Weighted clusters for the mixed-field Ising antiferromagnet on a six-coordinated tetragonal net, J = (1, 0.6, 1), g = 5, h = 0.6

Spins 1/2 with Pauli matrices X, Y, Z sit on an infinite six-coordinated tetragonal net. Its 3D cell has four sites (A1 to A4), and A4(0,−1,1) is A4 shifted by (0,−1,1) cells. Each cell's twelve bonds form three symmetry classes:
class 1, J₁ = 1: A1–A4(0,−1,1), A1–A4(0,−1,−1), A2–A3(1,0,1), A2–A3(1,0,−1) (making chains)
class 2, J₂ = 0.6: A1–A2, A1–A3, A2–A4, A3–A4 (making squares)
class 3, J₃ = 1: A1–A2(0,0,−1), A1–A3(0,0,1), A2–A4(0,0,−1), A3–A4(0,0,1) (making chains)
H = Σ J ZᵢZⱼ − h Σ Xᵢ − g Σ Zᵢ counts each bond once, with g = 5 and h = 0.6. Bound the ground-state energy per site, e.

Bounds are rounded outwards (lower ones down, upper ones up). Gaps and percentages come from the printed numbers.

Let z₁, z₂, z₃ be the means of ⟨ZZ⟩ over each class, x that of ⟨X⟩ over the sites and m that of ⟨Z⟩ over the sites. Then e = z₁ + 0.6 z₂ + z₃ − 0.6 x − 5m. A site's X term anticommutes with its half of its bonds plus its Z term, of norm 7.6. Their squares add, so e ≥ −√(0.6² + 7.6²) ≥ −7.6237.

Any state bounds e from above. These repeat a unit along the given cell vectors, perhaps with commuting or disjoint gates on top, so that interval arithmetic can evaluate them on the infinite lattice.
optimized unit | repeated by | e ≤
eight unentangled spins | (1,1,0) (1,−1,0) (0,0,1) | −2.8299
eight spins with 24 commuting gates exp(−iθSᶻSᶻ), one a bond, in local axes | (1,1,0) (1,−1,0) (0,0,1) | −2.8314
one 15-site and one 9-site cluster | (1,1,0) (1,−1,0) (0,0,3) | −2.8306
one 15-site and one 9-site cluster joined by six 4-site gates | (1,1,0) (1,−1,0) (0,0,3) | −2.8312

For Anderson's cluster bound, spread one cell's total couplings, 4 for z₁, 2.4 for z₂, 4 for z₃, −2.4 for x and −20 for m, over the matching terms in a cluster, to make an operator W. Averaged over its symmetry copies, ⟨W⟩ = 4e in the ground state, so e ≥ λ/4 for its lowest eigenvalue λ. The weights can be tuned, and other terms added with weights that cancel over equivalent places, since neither changes that average. These are four of 34 clusters tried with tuned weights, each the best trade-off of bound and simplicity in its size range, except IV, picked as a weaker contrast:
I, a class-2 bond with six of its ten neighbours: A1, A2, A1(0,0,1), A2(0,0,−1), A3(0,0,1), A4(0,0,−1), A3(1,0,−1), A4(0,−1,1)
II, a class-2 bond with eight of its ten neighbours: A1, A2, A1(0,0,1), A2(0,0,−1), A3(0,0,1), A4(0,0,−1), A3(1,0,−1), A4(0,−1,1), A3(1,0,1), A4(0,−1,−1)
III, A1 with its six neighbours and four further sites: A1, A2, A3, A2(0,0,−1), A3(0,0,1), A4(0,−1,1), A4(0,−1,−1), A1(0,0,1), A1(0,0,−1), A4(0,0,1), A4(0,0,−1)
IV, a hexagon with four of its 22 neighbours and one further site: A1, A2(0,0,−1), A1(0,0,−1), A4(0,−1,0), A1(0,0,1), A3(0,0,1), A2(0,0,1), A3(0,0,−1), A4, A4(0,0,1), A4(0,0,−1)

The table has certified lower bounds on e, with the number of free weights in brackets. The gap is from a row's best bound to the best trial state's energy, relative to that energy's magnitude, 2.8314.
cluster | sites | bonds by class | equal weights | tuned weights | added pair terms | added three-site terms | gap | seconds
I | 8 | 2+3+4 | −3.9537 | −2.8504 (8) | −2.8493 (22) | −2.8479 (54) | 0.58% | 3
II | 10 | 4+3+4 | −4.4349 | −2.8424 (11) | −2.8415 (42) | not run | 0.36% | 3
III | 11 | 2+6+6 | −4.6129 | −2.8421 (14) | −2.8388 (73) | not run | 0.26% | 30
IV | 11 | 2+8+4 | −3.7618 | −2.8589 (16) | −2.8516 (95) | not run | 0.71% | 14
On III, tuned weights close 99% of the gap from −4.6129 and added pair terms 0.19%. The 10 sites of II beat the 11 of IV by 0.0101.

Number the sites of II from 1 to 10. Each row's terms share its weight evenly.
for | terms | equal weight | mean in a ground state of that W | tuned weight
z₁ | 1–8, 2–7 | 2 | −0.976 | 2
z₁ | 1–10, 2–9 | 2 | −0.976 | 2
z₂ | 1–2 | 0.8 | 0.959 | 1.9
z₂ | 3–5, 4–6 | 1.6 | 0.988 | 0.5
z₃ | 1–4, 2–3 | 2 | −0.974 | 2
z₃ | 1–5, 2–6 | 2 | −0.974 | 2
x | 1, 2 | −0.48 | 0.201 | −1.6
x | 3, 4 | −0.48 | 0.111 | −0.2
x | 5, 6 | −0.48 | 0.111 | −0.2
x | 7, 8 | −0.48 | 0.081 | −0.2
x | 9, 10 | −0.48 | 0.081 | −0.2
m | 1, 2 | −4 | −0.979 | −11.4
m | 3, 4 | −4 | 0.994 | −2.4
m | 5, 6 | −4 | 0.994 | −2.4
m | 7, 8 | −4 | 0.997 | −1.9
m | 9, 10 | −4 | 0.997 | −1.9
Equal weights let m be −0.979 on site 1 but 0.997 on the equivalent site 9. Tuning gives these two terms the weights −5.7 and −0.95, and both means become 0.423 in a mixture of the tuned W's lowest states. With these rounded weights, interval Cholesky factorization proves W ≥ −11.3711, so e ≥ −2.8428. The table's −2.8424 comes from a separate certificate, with the weights tuned to seven decimals.

The best lower bound is the table's entry for III with added pair terms, whose certificate isn't printed. So −2.8388 ≤ e ≤ −2.8314. Diagonalizing 16 sites with periods (1,0,0) (0,1,0) (0,0,4) gives an uncertified −2.7590, which the upper bound rules out for the infinite lattice.
uncertified mean | optimum of cluster III | best trial state | difference × coefficient in e
z₁ | −0.1733 | −0.2692 | −0.0959
z₂ | −0.1678 | −0.2685 | −0.0604
z₃ | −0.1721 | −0.2692 | −0.0971
x | 0.5693 | 0.5332 | 0.0217
m | 0.4102 | 0.3624 | 0.2390
The last column adds up to 0.0073, which differs from cluster III's gap of 0.0074 owing to rounding.

Retuning cluster III, without added terms, at other values of g gives these bounds, beside some of its uncertified means:
g | e ≥ | m
2 | −2.6407 | 0.01
3 | −2.6516 | 0.02
4 | −2.6818 | 0.05
6 | −3.5683 | 0.88
7 | −4.4936 | 0.96
9 | −6.4469 | 0.99
Used as a trial state at another g, the original ground state has energy e + (−m)(g − 5), which can't be below that row's bound. Since e ≤ −2.8314, g = 6 gives m ≤ (−3.5683 + 2.8314)/(−1) ≤ 0.737 and g = 4 gives m ≥ (−2.6818 + 2.8314)/1 ≥ 0.149.